⁸⁵Mo in the p1/2–g9/2 shell model with a contact force, spin 1/2

⁸⁵Mo is modelled as four protons and five neutrons outside an inert ⁷⁶Sr core, in the finite basis of the orbits 1p1/2 and 0g9/2 at ε = 0 and 0.9 MeV. They interact only through the contact force −C b³ δ(r₁ − r₂), for oscillator orbitals of length b, with C = 70 MeV for pairs of isospin 0 and 50 MeV for isospin 1. Bound E, the lowest of the 501 levels with spin I = 1/2 and either parity.

Bounds are rounded outwards (lower ones down, upper ones up). Gaps come from the printed numbers.

Diagonal elements of the interaction V, in MeV:
p1/2–p1/2, J = 0, 1: −0.90, −1.26
p1/2–g9/2, J = 4, 5: −0.89, −0.49 (T = 0) and 0, −0.29 (T = 1)
g9/2–g9/2, J = 0…9: −2.39, −1.73, −0.58, −0.75, −0.30, −0.61, −0.18, −0.67, −0.10, −1.22
Between J = 0 pairs in p1/2, g9/2, V ≈ [−0.90, −0.71; −0.71, −2.39].

Average over all determinants of protons (p1/2)² (g9/2)², neutrons (p1/2)² (g9/2)³. Pair counts times means of the unrounded V, isospin 0 then 1, are 3·(−1.2604) + 3·(−0.9003) for p1/2–p1/2, 5·(−0.6684) + 15·(−0.1591) for p1/2–g9/2 and 3.3·(−0.9135) + 6.7·(−0.2658) for g9/2–g9/2. With Σε = 4.5, this centroid, taken without regard to spin, is −12.51.

H is the sum over 36 pairs of V + (ε₁ + ε₂)/8, whose lowest eigenvalues, with their (J, T), are at least −2.487 (0⁺, 1), −1.915 (1⁺, 0), −0.991 (9⁺, 0) and −0.847 (1⁺, 0). So E ≥ 36·(−2.487) ≥ −89.54. By Sasaki's bound one pair state holds at most (9 − 1)/2 = 4 pairs, so filling the multiplets gives E ≥ 12·(−2.487) + 12·(−1.915) + 12·(−0.991) ≥ −64.72.

Minimizing ⟨H⟩ over two-body density matrices that obey necessary conditions gives a lower bound. Coupled to good angular momentum, the matrix has 18 entries, with ⟨I²⟩ = 3/4 and ⟨T²⟩ ≥ 3/4. D, Q and G require ⟨O†O⟩ ≥ 0 for O = aa, a†a† and a†a, and T1 and T2 require ⟨O†O + OO†⟩ ≥ 0 for a†a†a† and a†a†a, in blocks labelled by the rank, parity and isospin of O. Where a row's optimum clearly violates a block not yet imposed, one is named.
conditions | blocks, largest size | E ≥ | gap | violated eigenvalue | time
D | 14, 2 | −66.49 | 936% | G(1⁺, 0): −5.0 | 10 ms
DQ | 28, 2 | −64.25 | 893% | G(1⁺, 0): −3.5 | 20 ms
DG | 38, 2 | −22.25 | 87% | Q(1⁺, 0): −0.0032 | 30 ms
DQG | 52, 2 | −22.25 | 87% | T2(3/2⁻, 1/2): −0.31 | 40 ms
+T1 | 93, 5 | −22.15 | 85% | T2(3/2⁻, 1/2): −0.23 | 50 ms
+T2 | 140, 16 | −19.93 | 42% | – | 0.1 s
From above, diagonalization in the better parity sector (11,736 states, 0.5 s) gives −17.72. So −19.93 ≤ E ≤ −17.72 MeV, with the lower bound from the +T2 row, whose own certificate isn't printed. Gaps to that upper bound are shares of 5.21 MeV, the trial state's gain below the centroid.

In the trial state, the DQG certificate's squares make up its gap of 4.53 MeV (G 86%, D 13%, Q 1%). Of its 24 G blocks, these matter most. Listed, from unrounded values, are the lowest eigenvalue at the DQ optimum, the MeV lost if the block is dropped, its squares' value in the trial state, and the main transitions in its leading square.
block | eigenvalue | loss | value | transitions
(1⁺, 1) | −1.07 | 3.1 | 1.05 | 82% g9/2→g9/2, 18% p1/2→p1/2
(5⁻, 0) | −1.94 | 1.5 | 0.93 | 73% g9/2→p1/2, 27% p1/2→g9/2
(1⁺, 0) | −3.50 | 1.2 | 0.44 | 59% p1/2→p1/2, 41% g9/2→g9/2
(3⁺, 0) | −0.80 | 0.93 | 0.05 | 100% g9/2→g9/2
(5⁺, 0) | −1.05 | 0.73 | 0.15 | 100% g9/2→g9/2
(0⁺, 1) | −0.32 | 0.39 | 0.36 | 73% p1/2→p1/2, 27% g9/2→g9/2
(7⁺, 0) | −1.05 | 0.21 | 0.12 | 100% g9/2→g9/2
(2⁺, 1) | 0.15 | 0.039 | 0.80 | 100% g9/2→g9/2

The orbits' occupations (uncertified), and the number of pairs in the fullest J = 0 isotriplet:
optimum | p1/2 | g9/2 | pairs
DQ | 2.00 | 7.00 | 22.00
DQG | 2.48 | 6.52 | 2.88
+T1 | 2.43 | 6.57 | 3.01
+T2 | 3.16 | 5.84 | 3.27
diagonalization | 2.11 | 6.89 | 3.07

The lowest level of each of these spins, with the same H, has these two lower bounds and upper bound:
I | DQG | +T2 | E ≤
1/2 | −22.25 | −19.93 | −17.72
3/2 | −22.22 | −19.92 | −16.46
5/2 | −22.17 | −19.86 | −16.80
7/2 | −22.10 | −19.76 | −17.29
9/2 | −22.02 | −19.64 | −18.20
11/2 | −21.91 | −19.49 | −16.70
13/2 | −21.78 | −19.31 | −16.76
These figures can't order I = 1/2, 3/2, 5/2, 7/2, 11/2 or 13/2 against I = 9/2.